Building the Kantorovich potential of three electrons on 12 sites of a square lattice

A finite lattice model has three electrons, at most two per site. The sites are A (3,0), B (2,1), C (3,1), D (0,2), E (1,2), F (2,2), G (3,2), H (4,2), J (0,3), K (1,3), L (2,3), M (3,3):

        A
      B C
  D E F G H
  J K L M

The Coulomb pair energy 60/r is rounded to w = 60, 42, 30, 27, 21, 20, 19, 17, 15, 15, 14 at squared distances r² = 1, 2, 4, 5, 8, 9, 10, 13, 16, 17, 18. A pair on one site has w = 120. The mean occupations are ρ = A 0.3, B 0.15, C 0.3, D 0.1, E 0.4, F 0.3, G 0.15, H 0.2, J 0.35, K 0.1, L 0.3, M 0.35. A plan is a mixture of configurations (lists of occupied sites) with these means, and V is the least mean repulsion of any plan. No quantum state with these occupations has less.

The pair energies are
    A   B   C   D   E   F   G   H   J   K   L   M
A 120  42  60  17  21  27  30  27  14  17  19  20
B     120  60  27  42  60  42  27  21  27  30  27
C         120  19  27  42  60  42  17  21  27  30
D             120  60  30  20  15  60  42  27  19
E                 120  60  30  20  42  60  42  27
F                     120  60  30  27  42  60  42
G                         120  60  19  27  42  60
H                             120  15  19  27  42
J                                 120  60  30  20
K                                     120  60  30
L                                         120  60
M                                             120

Given any potential u on the sites, call a configuration's repulsion minus its sum of u its net energy. If c is the lowest of the 352 net energies, averaging gives V ≥ c + Σ u_i ρ_i. Start from the Hartree potential Σ_j w_ij ρ_j, rounded: u = A 108, B 126, C 132, D 106, E 144, F 154, G 138, H 106, J 113, K 126, L 141, M 132. The lowest is CEM, with c = 84 − 132 − 144 − 132 = −324, so V ≥ −324 + 387.85 = 63.85.

If every lowest configuration has at most k electrons in a set S, but ρ(S) > k, raising u on S by δ gains δ(ρ(S) − k), until a fuller configuration ties. Each step scans many sets for an S with a large gain. It lists the configurations that are lowest, then one that ties with them soonest and its present net energy.
1. S = BDFGH has ρ = 0.9 but gets none from CEM. CFJ has 1 there, at 86 − 132 − 154 − 113 = −313, so δ = 11. Now u = (108, 137, 132, 117, 144, 165, 149, 117, 113, 126, 141, 132), c = −324, V ≥ 73.75.
2. S = ABKL has ρ = 0.85 but gets none from CEM, CFJ, DFH. CEL has 1 there, at 96 − 132 − 144 − 141 = −321, so δ = 3. Now u = (111, 140, 132, 117, 144, 165, 149, 117, 113, 129, 144, 132), c = −324, V ≥ 76.3.
3. S = ABJLM has ρ = 1.45 but gets at most 1 from CEL, CEM, CFJ, DFH. AFJ has 2 there, at 68 − 111 − 165 − 113 = −321, so δ = 3. Now u = (114, 143, 132, 117, 144, 165, 149, 117, 116, 129, 147, 135), c = −327, V ≥ 77.65.
4. S = ABDGHKLM has ρ = 1.65 but gets at most 1 from AFJ, CEL, CEM, CFJ, FJM. AEG has 2 there, at 81 − 114 − 144 − 149 = −326, so δ = 1. Now u = (115, 144, 132, 118, 144, 165, 150, 118, 116, 130, 148, 136), c = −328, V ≥ 78.3.
5. S = AHKLM has ρ = 1.25 but gets at most 1 from AEG, AFJ, BEM, BGJ, BGK, BGL, BJM, CEL, CEM, DFM, EGL, FJM. AEM has 2 there, at 68 − 115 − 144 − 136 = −327, so δ = 1. Now u = (116, 144, 132, 118, 144, 165, 150, 119, 116, 131, 149, 137), c = −329, V ≥ 78.55.
6. S = ACGHJKLM has ρ = 2.05 but gets at most 2 from AEG, AEM, AFJ, AFM, BEM, BGK, BGL, BJM, CEL, CEM, DFM, EGL, FJM. AGL has 3 there, at 91 − 116 − 150 − 149 = −324, so δ = 5. Now u = (121, 144, 137, 118, 144, 165, 155, 124, 121, 136, 154, 142), c = −339, V ≥ 78.8.
7. S = DH has ρ = 0.3 but gets none from AEG, AEM, AFJ, AFM, AGL, BGK, BGL, BJM, CEL, CEM, EGL, FJM, GJL. BHL has 1 there, at 84 − 144 − 124 − 154 = −338, so δ = 1. Now u = (121, 144, 137, 119, 144, 165, 155, 125, 121, 136, 154, 142), c = −339, V ≥ 79.1.

No set is short now, yet the lowest configurations still can't be mixed into ρ. Maximizing over all potentials at once, a linear program, gives u = (121, 143, 137, 119, 143, 164, 154, 125, 121, 137, 154, 142), c = −338 and V ≥ 79.2. Its lowest configurations do yield a plan, which attains that bound:
probability | configuration | repulsion | sum of u
0.15 | AEM | 21 + 20 + 27 = 68 | 406
0.15 | AFJ | 27 + 14 + 27 = 68 | 406
0.15 | CEM | 27 + 30 + 27 = 84 | 422
0.15 | FHJ | 30 + 27 + 15 = 72 | 410
0.1 | CEL | 27 + 27 + 42 = 96 | 434
0.1 | DGL | 20 + 27 + 42 = 89 | 427
0.05 | BGK | 42 + 27 + 27 = 96 | 434
0.05 | BHL | 27 + 30 + 27 = 84 | 422
0.05 | BKM | 27 + 27 + 30 = 84 | 422
0.05 | CJL | 17 + 27 + 30 = 74 | 412
Hence V = 0.15·68 + 0.15·68 + 0.15·84 + 0.15·72 + 0.1·96 + 0.1·89 + 0.05·96 + 0.05·84 + 0.05·84 + 0.05·74 = 79.2, which is 114.75 below the mean field, ½Σ_ij w_ij ρ_i ρ_j ≈ 193.95. Relative to that 114.75, the gap was 13% initially, 2.5% after step 2, 0.78% after step 4, 0.35% after step 6 and 0.087% after step 7.

Other starting points would have given:
trial potential | u, rounded | lowest | V ≥ | gap
zero | 0, 0, 0, 0, 0, 0, 0, 0, 0, 0, 0, 0 | AJM | 54 | 22%
the Fermi–Amaldi potential, 2/3 of Σ_j w_ij ρ_j | 72, 84, 88, 71, 96, 103, 92, 71, 75, 84, 94, 88 | AEM, CEM | 70.65 | 7.5%
the potential of ρ less the one unit of charge nearest the site (its own first) | 40, 62, 56, 43, 62, 76, 69, 46, 41, 60, 63, 54 | AGK, BGK, BHK | 72.7 | 5.7%